Is there a gap in a chain of 4 species with biased exchange?

Each site of an infinite chain has the states |0⟩, |1⟩, |2⟩, |3⟩, and H = Σhᵢ, where hᵢ acts on 2 consecutive sites as P₁ + P₂ + P₃ + P₄ + P₅ + P₆ + (1/2)P₇, with orthogonal projectors on
P₁: 2|01⟩ − 3|10⟩
P₂: 2|02⟩ − 3|20⟩
P₃: |03⟩ − 2|30⟩
P₄: 2|12⟩ − 3|21⟩
P₅: |13⟩ − 2|31⟩
P₆: |23⟩ − 4|32⟩
P₇: |11⟩
Bound Δ, the infimum of the positive spectrum over all finite defects and domain walls between zero-energy states.

All bounds are rounded outwards (lower ones down, upper ones up). The percentage width comes from the printed bounds, as does the percentage after “at least”, which is rounded down.

The moves conserve the counts N(1), N(2) and N(3). Up to period 3, the repeating patterns on which no term acts are 0, 2 and 3.

Upper bounds. H maps a finite defect in such patterns only to other shapes and positions of it, and any positive level among these is at least Δ (z is the Bloch phase per step, tried at ±1). A search of hundreds of defects for low levels gave these examples:
- …222 3 222… only hops, in steps of 1. On it 17H = 17 − 4z − 4z⁻¹. At z = 1 this is 9/17.
- …000 3 000… only hops, in steps of 1. On it 5H = 5 − 2z − 2z⁻¹. At z = 1 this is 1/5.
- …000 1 000… only hops, in steps of 1. On it 13H = 13 − 6z − 6z⁻¹. At z = 1 this is 1/13.

On 3 sites, h₁+h₂ splits the strings on which it acts into connected classes. Those with the lowest nonzero levels are:
001 010 100 (and 3 more with this spectrum): [[4,−6,0], [−6,13,−6], [0,−6,9]]/13, eigenvalues 0, 7/13, 19/13
003 030 300 (and 2 more with this spectrum): [[1,−2,0], [−2,5,−2], [0,−2,4]]/5, eigenvalues 0, 3/5, 7/5
011 101 110 (and 1 more with this spectrum): [[21,−12,0], [−12,26,−12], [0,−12,31]]/26, characteristic polynomial (x − 1)(676x² − 1352x + 363), eigenvalues (26 − √313)/26, 1, (26 + √313)/26
012 021 102 120 201 210: [[8,−6,−6,0,0,0], [−6,13,0,0,−6,0], [−6,0,13,−6,0,0], [0,0,−6,13,0,−6], [0,−6,0,0,13,−6], [0,0,0,−6,−6,18]]/13, eigenvalues 0, 7/13 (×2), 19/13 (×2), 2
013 031 103 130 301 310: [[33,−26,−30,0,0,0], [−26,65,0,0,−26,0], [−30,0,58,−26,0,0], [0,0,−26,65,0,−26], [0,−26,0,0,72,−30], [0,0,0,−26,−30,97]]/65, eigenvalues 0, 3/5 (×2), 7/5 (×2), 2
113 131 311: [[7,−4,0], [−4,10,−4], [0,−4,13]]/10, characteristic polynomial (x − 1)(100x² − 200x + 59), eigenvalues (10 − √41)/10, 1, (10 + √41)/10

A short certificate, checked exactly, is M = {h₁,h₂} + ΣᵢΣ_P aᵢ(P) g(P) Pᵢ ≥ 0, where h = Σg(P) P:
projector | g | a₁, a₂ | g − Σa
P₁ | 1 | 0.55, 0.39 | 0.06
P₂, P₃, P₄, P₅, P₆ | 1 | 0.4, 0.54 | 0.06
P₇ | 1/2 | 0.22, 0.22 | 0.06
The anticommutators have total weight 1 at distance 1, as in H², and farther terms commute and have products ≥ 0. So the translates of M add up to at most H² − 0.06H, and Δ ≥ 0.06.

Lower bounds. Let εₘ be the least nonzero level of m consecutive terms with open ends. Terms more than 1 apart commute, so their products are ≥ 0, and ‖h‖ ≤ 1. Squaring the block and adding its translates, as Knabe did, then gives Δ ≥ (mεₘ − 1)/(m − 1), which no length below makes positive. Gosset and Mozgunov's weights j(m + 1 − j) on the terms give (35/32)(ε₅ − 1/7) at m = 5. More flexibly, a semidefinite program makes Σᵢⱼhᵢhⱼ/(m − |i − j|) − γΣhᵢ/m + Y⊗1 − 1⊗Y ≥ 0 on the block, where Y acts on the excited states of m − 1 terms, within each class of strings that they connect. Over all translates Y cancels and only distant products are missing, so H² ≥ γH and Δ ≥ γ.
m | largest matrix | εₘ ≥ | in the class of | Gosset–Mozgunov | unknowns in Y | γ | seconds
2 | 6 | 0.3195 | 011 | none | 7 | 0.0672 | 0.06
3 | 24 | 0.2236 | 0112 | none | 106 | 0.0698 | 0.1
4 | 60 | 0.1759 | 00112 | none | 1297 | 0.0708 | 2
5 | 180 | 0.1446 | 001122 | 0.00190 | – | not run | 0.3

What mattered at m = 4. Each version of that inequality is limited by a worst block state (uncertified), whose products at distance 0, 1, … add up to about the best γ, in units of its energy. With Y = 0 it has 16, 34, 34, 16% of its energy on successive terms (averaged over degenerate states), whereas Y forces equal shares.
version | % of its energy in the leading parts of h | products by distance | γ
Y = 0 | P₇: 44, P₁: 28, P₄: 28 | 0.7806, −0.7807, 0.0003, ≈0 | 0.000235
no products beyond distance 1 | P₁: 34, P₄: 34, P₇: 31, P₂: 1 | 0.8442, −0.7748 | 0.0694
full | P₁: 35, P₄: 35, P₇: 27, P₂: 3 | 0.8669, −0.7964, 0.0002, 0.0001 | 0.0708

So 0.0708 ≤ Δ ≤ 1/13, a width of 8.0% of the upper bound. The level ε₅ exceeds Δ by at least 87%.